Hydrogen in a spherical cavity with a harmonic potential: Temple and Lehmann bounds

In atomic units, H = −½∇² − 1/r + 8r² acts in the 3D continuum region r < 1, with ψ = 0 at r = 1. Enclose E, the second level with ℓ = 0. Levels are counted within that sector.

Bounds, including intermediate ones, are rounded outwards (lower ones down, upper ones up). Gaps and percentages come from the printed numbers.

If E < ρ ≤ E₃, the third level, then (H − E)(H − ρ) ≥ 0. That gives Temple's E ≥ ⟨H⟩ − variance/(ρ − ⟨H⟩) whenever ⟨H⟩ < ρ. The term 8r² is at least 0. Removing the wall at r = 1 lowers every level, to the Coulomb level n = 3, so E₃ ≥ −1²/(2·3²) ≥ −0.05556. A share 0.11 of the kinetic energy holds −1/r above its level n = 1, −0.5/0.11. The other 0.89 sees the empty cavity, whose third level exceeds 44.41, so E₃ ≥ 0.89·44.41 − 0.5/0.11 ≥ 34.97. The tangent 1/r ≤ (3/32)/r² + 8/3 turns the empty cavity's Bessel order 1/2 into 1/4. That function's third positive zero exceeds 9.042, so E₃ ≥ 9.042²/2 − 8/3 ≥ 38.21. Rounding down, take ρ = 38.

Put r = x and write the radial function as f(x). On 0 < x < 1,
  Hf = [−x f″ − 2f′ − (2 − 16x³)f]/(2x).
The measure is x² dx, and f needs f(1) = 0. The first four basis functions are
  f₁ = 1 − x,  Hf₁ = 1 + 8x² − 8x³
  f₂ = x − x²,  Hf₂ = −1/x + 2 + x + 8x³ − 8x⁴
  f₃ = x² − x³,  Hf₃ = −3 + 5x + x² + 8x⁴ − 8x⁵
  f₄ = x³ − x⁴,  Hf₄ = −6x + 9x² + x³ + 8x⁵ − 8x⁶
i, j | ⟨fᵢ, fⱼ⟩ | ⟨fᵢ, Hfⱼ⟩ | ⟨Hfᵢ, Hfⱼ⟩
1, 1 | 1/30 | 67/420 | 353/315
1, 2 | 1/60 | 41/420 | 1397/1260
2, 2 | 1/105 | 103/1260 | 5233/3465
1, 3 | 1/105 | 41/630 | 14101/13860
2, 3 | 1/168 | 79/1260 | 10099/6930
3, 3 | 1/252 | 1471/27720 | 145573/90090
1, 4 | 1/168 | 29/630 | 3218/3465
2, 4 | 1/252 | 1339/27720 | 84131/60060
3, 4 | 1/360 | 152/3465 | 120613/72072
4, 4 | 1/495 | 13799/360360 | 329509/180180

The 2×2 secular equation 21ε² − 524ε + 1858 = 0 has roots 4.2800 and 20.673 (rounded up), so E ≤ 20.673. Lehmann's vector, which maximizes the Temple bound, is near
  f = 5f₁ − 11f₂ = 5 − 16x + 11x²,
  Hf = 11/x − 17 − 11x + 40x² − 128x³ + 88x⁴,
with ⟨H⟩ = 1979/96 ≈ 20.61 and variance 157.8. Subtracting 157.8/17.39 ≈ 9.07 gives E ≥ 11.54.
The 3×3 secular equation 198ε³ − 14703ε² + 257604ε − 848008 = 0 has roots 4.2750, 20.074 and 49.909 (rounded up), so E ≤ 20.074. Lehmann's vector is near
  f = 3f₁ − 8f₂ + 3f₃ = 3 − 11x + 11x² − 3x³,
  Hf = 8/x − 22 + 7x + 27x² − 88x³ + 88x⁴ − 24x⁵,
with ⟨H⟩ = 17221/858 ≈ 20.071 and variance 127.91. Subtracting 127.91/17.929 ≈ 7.134 gives E ≥ 12.93.
The 4×4 secular equation ε⁴ − 170.6294ε³ + 8355.394ε² − 125297.8ε + 395301.6 ≈ 0 has roots 4.2648, 19.260, 49.115 and 97.992 (rounded up), so E ≤ 19.260. Lehmann's vector is near
  f = 7f₁ + f₂ − 52f₃ + 38f₄ = 7 − 6x − 53x² + 90x³ − 38x⁴,
  Hf = −1/x + 165 − 487x + 346x² − 10x³ − 424x⁴ + 720x⁵ − 304x⁶,
with ⟨H⟩ = 806203/41587 ≈ 19.386 and variance 6.771. Subtracting 6.771/18.61 ≈ 0.364 gives E ≥ 19.022.

More polynomials close the gap, which is given relative to Δ = E₃ − E ≈ 24.3:
functions | Ritz upper | Temple with Ritz's vector | Lehmann lower | gap/Δ | seconds
2 | 20.7 | 11.5 | 11.5 | 0.38 | 0.002
3 | 20.1 | 12.9 | 13.0 | 0.29 | 0.003
4 | 19.26 | 18.45 | 19.04 | 0.0091 | 0.007
5 | 19.211 | 19.035 | 19.147 | 0.0026 | 0.007
7 | 19.20330 | 19.20242 | 19.20299 | 1.3e-5 | 0.009
9 | 19.20327793 | 19.20327680 | 19.20327757 | 1.5e-8 | 0.02

The lower bound that each floor gives, with four functions (the last is min Hψ/ψ for a polynomial with two nodes):
floor | ρ | Lehmann
free atom | −0.05556 | no bound
shared kinetic energy | 34.97 | 18.973
inverse-square tangent | 38.21 | 19.047
local energy | 43.5 | 19.131
At ρ = 38, raising the lower bound from 19.04 to 19.20327757 closes 74% of the 4-function gap.

Local-energy bounds on the same level as the outer wall moves:
outer wall's r | lower | upper
0.7 | 37.052 | 37.053
0.9 | 22.976 | 22.977
1 | 19.203 | 19.204
1.3 | 13.720 | 13.721